Sharing out the kinetic energy in H₆⁵⁺ as a piece of the square lattice

Nuclei 1–6, each of charge 1, are fixed in the xy plane at (0,0), (1,0), (1,1), (2,1), (2,2) and (3,2), in units of 1.2. An electron in ℝ³, at distances r₁, …, r₆ from them, has H = −½Δ − 1/r₁ − … − 1/r₆ in atomic units. How well do fragments of fewer than 6 nuclei bound its ground energy E from below?

Bounds are rounded outwards (lower ones down, upper ones up). Gaps, and the percentages of them closed, come from the printed bounds.

The point group C₂h makes the sites within {1,6}, {2,5} and {3,4} equivalent. The distances are
site | to 1 | to 2 | to 3 | to 4 | to 5 | to 6
1 | 0 | 1.2 | 1.70 | 2.68 | 3.39 | 4.33
2 | 1.2 | 0 | 1.2 | 1.70 | 2.68 | 3.39
3 | 1.70 | 1.2 | 0 | 1.2 | 1.70 | 2.68

If H is an average of Hamiltonians with charges on fewer sites, E is at least the average of their ground energies, since H's ground state is a trial state for each of these fragments. If each fragment's weight is shared among its images under C₂h, it's enough to match the total charges 2 on {1,6}, 2 on {2,5} and 2 on {3,4}. Single atoms do best with charge 6 each and the weights 1/3, 1/3 and 1/3, which gives E ≥ −18. For more sites, a search with linear programs picks weights, and charges in steps of 0.5. Beyond pairs it skips some sets of sites, favouring the most spread out. Pairs are certified in spheroidal coordinates, larger fragments by Birman–Schwinger.

With nearest-neighbour pairs:
−½Δ − 3/r₁ − 3/r₂ (sites 1.2 apart) ≥ −7.520, weight 2/3
−½Δ − 3/r₃ − 3/r₄ (sites 1.2 apart) ≥ −7.520, weight 1/3
The charges add up: (2/3)(3) = 2 on {1,6}; (2/3)(3) = 2 on {2,5}; (1/3)(6) = 2 on {3,4}. So E ≥ −(2/3)(7.520) − (1/3)(7.520) ≥ −7.520.

With all pairs:
−½Δ − 3/r₁ − 3/r₄ (sites 2.68 apart) ≥ −5.641, weight 2/3
−½Δ − 3/r₂ − 3/r₅ (sites 2.68 apart) ≥ −5.641, weight 1/3
The charges add up: (2/3)(3) = 2 on {1,6}; (1/3)(6) = 2 on {2,5}; (2/3)(3) = 2 on {3,4}. So E ≥ −(2/3)(5.641) − (1/3)(5.641) ≥ −5.641.

With triples:
−½Δ − 2/r₁ − 1.5/r₃ − 2/r₄ (sites 1.70, 2.68, 1.2 apart) ≥ −4.309, weight 9/56
−½Δ − 2/r₁ − 1.5/r₃ − 2/r₅ (sites 1.70, 3.39, 1.70 apart) ≥ −3.754, weight 27/56
−½Δ − 2.5/r₁ − 2/r₃ − 2.5/r₅ ≥ −5.305, weight 2/7
−½Δ − 2/r₂ − 2/r₃ − 2.5/r₅ (sites 1.2, 2.68, 1.70 apart) ≥ −5.413, weight 1/14
The charges add up: (9/56)(2) + (27/56)(2) + (2/7)(2.5) = 2 on {1,6}; (27/56)(2) + (2/7)(2.5) + (1/14)(4.5) = 2 on {2,5}; (9/56)(3.5) + (27/56)(1.5) + (2/7)(2) + (1/14)(2) = 2 on {3,4}. So E ≥ −(9/56)(4.309) − (27/56)(3.754) − (2/7)(5.305) − (1/14)(5.413) ≥ −4.405.

With quadruples:
−½Δ − 1.5/r₁ − 1.5/r₂ − 1.5/r₄ − 1.5/r₅ (sites 1.2, 2.68, 3.39, 1.70, 2.68, 1.2 apart) ≥ −4.041, weight 22/39
−½Δ − 1.5/r₁ − 1/r₃ − 1/r₄ − 1/r₅ (sites 1.70, 2.68, 3.39, 1.2, 1.70, 1.2 apart) ≥ −2.844, weight 2/13
−½Δ − 2/r₁ − 1.5/r₃ − 1.5/r₄ − 1.5/r₅ ≥ −4.722, weight 4/39
−½Δ − 2/r₁ − 1.5/r₃ − 1.5/r₄ − 2/r₆ (sites 1.70, 2.68, 4.33, 1.2, 2.68, 1.70 apart) ≥ −4.556, weight 7/39
The charges add up: (22/39)(1.5) + (2/13)(1.5) + (4/39)(2) + (7/39)(4) = 2 on {1,6}; (22/39)(3) + (2/13)(1) + (4/39)(1.5) = 2 on {2,5}; (22/39)(1.5) + (2/13)(2) + (4/39)(3) + (7/39)(3) = 2 on {3,4}. So E ≥ −(22/39)(4.041) − (2/13)(2.844) − (4/39)(4.722) − (7/39)(4.556) ≥ −4.020.

All 6 nuclei together, with 12 Sturmian shells each, give −3.8105 ≤ E ≤ −3.8051 in 1.4 s. Gaps are measured from −3.8051.
fragments | site sets tried | lower | gap/(−E) | previous gap closed | added time
atoms | 3 | −18 | 373% | – | –
nearest-neighbour pairs | 3 | −7.520 | 98% | 74% | 60 ms
all pairs | 9 | −5.641 | 48% | 51% | 0.2 s
triples | 8 | −4.405 | 16% | 67% | 10 s
quadruples | 8 | −4.020 | 5.6% | 64% | 16 s

By weight, the chosen pairs are 2.68 apart, against 2.13 over all 15 pairs. Searching again without one pair and its equivalents takes −5.641 to −6.049 for {1,4} and −5.835 for {2,5}. The pair bound lets each fragment choose its own state, with these uncertified moments:
state | ⟨−½Δ⟩ | ⟨1/r⟩ at 1,6 | ⟨1/r⟩ at 2,5 | ⟨1/r⟩ at 3,4
{1,4}, charges 3, 3 | 4.38 | 1.67 | – | 1.67
{2,5}, charges 3, 3 | 4.38 | – | 1.67 | –
all 6 | 1.0 | 0.511 | 0.797 | 1.11
On average they pay 4.38 of kinetic energy for 10.0 of attraction, where the real state pays 1.0 for 4.8.

The nuclei repel by at least 8.462, so the −7.520 from nearest-neighbour pairs, unlike the atoms' bound, puts this geometry above −0.5, the energy of hydrogen and 5 distant bare nuclei.